A moment hierarchy for spins 1 on a pentakis dodecahedron

All 32 sites have spin s = 1. H = Σ J Sᵢ·Sⱼ over 90 bonds:
J = 3 on 2–4, 2–10, 2–16, 4–5, 4–7, 5–17, 5–19, 7–9, 7–20, 9–10, 9–12, 10–14, 12–13, 12–22, 13–14, 13–32, 14–29, 16–17, 16–29, 17–27, 19–20, 19–25, 20–22, 22–24, 24–25, 24–32, 25–27, 27–30, 29–30, 30–32
J = 2 on the path 5–6–…–9, the path 20–21–…–24, the path 25–26–…–29, 1–2, 1–4, 1–5, 1–16, 1–17, 2–3, 2–15, 3–4, 3–7, 3–9, 3–10, 4–6, 5–18, 6–19, 6–20, 8–12, 8–20, 8–22, 9–11, 10–11, 10–15, 11–12, 11–13, 11–14, 12–23, 13–23, 13–31, 14–15, 14–31, 15–16, 15–29, 16–28, 17–18, 17–28, 18–19, 18–25, 18–27, 19–21, 21–24, 21–25, 23–32, 24–26, 26–30, 26–32, 28–30, 29–31, 30–31, 31–32
It has 1.9×10¹⁵ states and 120 site symmetries. Enclose its ground-state energy E₀.

Bounds are rounded outwards (lower ones down, upper ones up). Gaps and percentages come from the printed bounds.

Luttinger–Tisza. As a matrix, J + diag(μ) ⪰ 0 for μ = 3.69 on {1,3,6,8,11,15,18,21,23,26,28,31} and 7.29 on {2,4,5,7,9,10,12,13,14,16,17,19,20,22,24,25,27,29,30,32}. Then H + ½Σ μSᵢ² is a sum of squares, and E₀ ≥ −½Σ μ s(s+1) = −½(12×3.69×2 + 20×7.29×2) ≥ −190.08. With s² instead, unentangled states have ⟨H⟩ ≥ −95.04.

Or split H into solvable pieces and their symmetry images, and add up the minima. S(A) sums the spins on the sites A:
  0.5 S₂·S(4,10,16) ≥ −0.5×1×(3 + 1) = −2 [20 images]
  0.5 S(1,2,4)² ≥ 0 [60 images]
Pairs in several pieces get their full J: 2×1 = 2 on 1–2; 2×1 + 2×0.5 = 3 on 2–4 (and pairs equivalent by symmetry). Subtract the squares' s(s+1) terms, 90×2 = 180. So E₀ ≥ −20×2 − 180 = −220.

Singlets on 1–16, 2–10, 3–4, 5–17, 6–7, 8–20, 9–12, 11–14, 13–32, 15–29, 18–19, 21–22, 23–24, 25–26, 27–28, 30–31 give E₀ ≤ −12×4 − 4×6 = −72.

Matrix-product states of spin 0 keeping 10, 30, 100 and 300 multiplets (140 s) certify E₀ ≤ −110.87, −114.66, −116.89 and −118.13. From below, minimize ⟨H⟩ over moments that obey ⟨O†O⟩ ≥ 0 for O in a growing span of operators, and two commutator conditions that any ground state meets. Quadratics are Sᵢ·Sⱼ, Sᵢ×Sⱼ and the symmetric traceless tensors SᵢᵃSⱼᵇ (also with i = j). Gaps are relative to the best trial energy, −118.13:
  the identity and the 32 spins, which is Luttinger–Tisza with the best μ (12 moments, <0.1 s): E₀ ≥ −189.85, gap 61%
  + quadratics on the 90 bonds (178 moments, 0.2 s): E₀ ≥ −137.25, gap 16%
  + quadratics on 240 pairs within distance 2 (727 moments, 2 s): E₀ ≥ −133.75, gap 13%
  + quadratics on all 496 pairs (1221 moments, 12 s): E₀ ≥ −132.56, gap 12%
  + ⟨[H, Sᵢ·Sⱼ×Sₖ]⟩ = 0 (1221 moments, 11 s): E₀ ≥ −132.43, gap 12%
  + ⟨[O†, [H, O]]⟩ ≥ 0 (1221 moments, 35 s): E₀ ≥ −131.62, gap 11%
So −4.114 ≤ E₀/32 ≤ −3.691. Entanglement gains at least −95.04 + 118.13 = 23.09, and the enclosure's width, 13.49, is 58% of that.

The quadratics gain 57.29 in reaching −132.56. That bound falls to −142.02 (17% of the gain lost) without Sᵢ·Sⱼ, falls to −166.70 (60% of the gain lost) without Sᵢ×Sⱼ and barely changes without the tensors.

Uncertified mean ⟨Sᵢ·Sⱼ⟩ in the last relaxation (trial state in brackets), for 396 of the 496 pairs:
  distance 1: −0.521 (−0.435) on 60 pairs like 1–2, −0.768 (−0.733) on 30 pairs like 2–4
  distance 2: 0.658 (0.209) on 30 pairs like 1–3, 0.047 (0.243) on 60 pairs like 1–7, 0.380 (0.280) on 60 pairs like 2–5
  distance 3: 0.642 (−0.197) on 30 pairs like 1–8, −0.505 (−0.258) on 60 pairs like 1–9
  distance 4: −0.130 (0.204) on 60 pairs like 1–12
  distance 5: 0.352 (−0.828) on 6 pairs like 1–23
The pieces' gap of 86% arises as the trial state's unrounded correlations give 0.5 S₂·S(4,10,16) ≈ −1.10 against −2 and 0.5 S(1,2,4)² ≈ 1.4 against 0.

With ⟨H⟩ at most the trial energy, quadratics and commutators certify that in any ground state ⟨Sᵢ·Sⱼ⟩, averaged over the 60 pairs like 1–2, is in [−0.809, −0.199], out of [−2, 1]. Likewise S(S+1) ≤ 98.9, so the total spin is at most 9.